Bounds on ground-state correlations in the extended Hubbard model on the honeycomb lattice at n = 2/3

Spin-½ electrons move on an infinite two-dimensional lattice with sites A and B in each cell. Each cell's bonds, with the far end's cell offset in brackets, are A–B, B–A(1,0), B–A(0,1). Each site has three bonds.

  H = Σ_bonds [−t T_ij + V n_i n_j] + Σ_sites U d_i,

with T_ij = Σ_σ (c†_iσ c_jσ + h.c.), n_i = n_i↑ + n_i↓ and d_i = n_i↑ n_i↓. Here t = 1, V = −0.5 and U = 4. There are n = 2/3 electrons per site, or 4/3 per cell, and e is the ground-state energy per site. What can be proved about ⟨d(A00)⟩ and ⟨S(A00)·S(B00)⟩, with S_i the spin at i, and about other local means, in any ground state averaged over the translations and point symmetries of H? Sites are named by position, so B10 is site B of cell (1,0).

Bounds and proved ranges are rounded outwards (lower ends down, upper ends up). Percentages and ratios come from the printed numbers.

Averaging also over spin rotations changes none of the means bounded here. The state's expectation values (moments) have the given density, and obey four more kinds of constraint. Minimizing and maximizing a mean over all symmetric moments that do so is a semidefinite program, whose dual certifies the range.

Positivity: ⟨O†O⟩ ≥ 0 for every O on one bond, and for all linear combinations of the following. Operators are taken from windows: those of radius 0 to 5, counted in bonds, around the site A00 hold 1, 4, 10, 19, 31 and 46 sites. The largest supplies c_i; b_i. That of radius 2 supplies S_i; {n_i, n_i²}; c_i c_i; c†_i c_j; c_i c_j; ñ_i c_j; S_i c_j; c†_i c_j c_j; S_i S_j. Here a pair i, j is a bond; ñ_i = n_i − 1; b_iσ = (2n_i,−σ − 1)c_iσ. Adjoints and all spin components are included. Positivity is also imposed for all O on the sites A00 B00 A01 A10. These involve 736 moments and give e ≥ −1.367.

Energy: a ground state lies below every trial state. Uncorrelated sites, filled at random so as to minimize just the on-site terms, have energy −1/3. A Hartree–Fock state (local spins up to 0.16, a net spin of 0.05 per site) gives e ≤ −1.141. Separate strips holding 11/12 of the bonds, in matrix-product states of bond dimension 120, give e ≤ −1.203. So the moments' energy is held below −1.203.

Stationarity: ⟨[H, O]⟩ = 0 for every number-conserving O. A search among O of low degree gave six independent equations with no new moments, raising the bound to −1.366.

Stability: the state is a ground state of H − μN for some chemical potential μ, so ⟨O†[H − μN, O]⟩ ≥ 0. This is imposed for linear combinations of one-site operators from the window of radius 2. Since μ is unknown, they have to conserve N. For Hermitian O it is the sum rule ⟨[O, [H, O]]⟩ ≥ 0, and with X_ij = Σ_σ (c†_iσ c_jσ + h.c.) n_i,−σ:
  O = d(A00) gives 3⟨X(A00,B00)⟩ ≥ 0;
  O = n(A00) gives 3⟨T(A00,B00)⟩ ≥ 0.

The table has the proved ranges as constraints are added, and then as some are weakened again.
constraints | ⟨d(A00)⟩ | ⟨S(A00)·S(B00)⟩ | seconds
single bonds and energy | 0.000 to 0.219 | −0.481 to 0.089 | <0.1
positivity and energy | 0.001 to 0.112 | −0.202 to 0.031 | 9
+ stationarity | 0.012 to 0.098 | −0.190 to 0.030 | 9
+ stability | 0.012 to 0.098 | −0.190 to 0.030 | 11
all four, with the mean-field ceiling −1.141 | 0.008 to 0.112 | −0.201 to 0.056 | 9
no energy ceiling | 0.000 to 0.334 | −0.236 to 0.167 | 8
no energy ceiling and no stability | 0.000 to 0.334 | −0.236 to 0.167 | 9
For ⟨d(A00)⟩, stationarity narrows the range by 23%. With no ceiling it is 3.9 times as wide. For ⟨S(A00)·S(B00)⟩, stationarity narrows the range by 5.6%. With no ceiling it is 1.8 times as wide.

With all constraints, and P_ij = c†_i↑ c†_i↓ c_j↓ c_j↑ + h.c., the proved ranges are these, beside uncertified values.
mean | bonds apart | proved range | best trial state | mean field
⟨d(A00)⟩ | 0 | 0.012 to 0.098 | 0.042 | 0.087
⟨T(A00,B00)⟩ | 1 | 0.637 to 0.839 | 0.717 | 0.816
⟨T(A00,A01)⟩ | 2 | −0.054 to 0.376 | 0.181 | 0.217
⟨S(A00)·S(B00)⟩ | 1 | −0.190 to 0.030 | −0.095 | −0.065
⟨S(A00)·S(A01)⟩ | 2 | −0.162 to 0.111 | −0.010 | −0.008
⟨n(A00) n(B00)⟩ | 1 | 0.304 to 0.559 | 0.393 | 0.353
⟨n(A00) n(A01)⟩ | 2 | 0.344 to 0.625 | 0.434 | 0.437
⟨P(A00,B00)⟩ | 1 | −0.019 to 0.100 | 0.033 | 0.075

The sign of the spin correlation is left open for ⟨S(A00)·S(B00)⟩ and ⟨S(A00)·S(A01)⟩. The ranges exclude none of the mean-field values. The energy itself is known to 19% of the 0.870 gained over the uncorrelated sites: −1.366 ≤ e ≤ −1.203.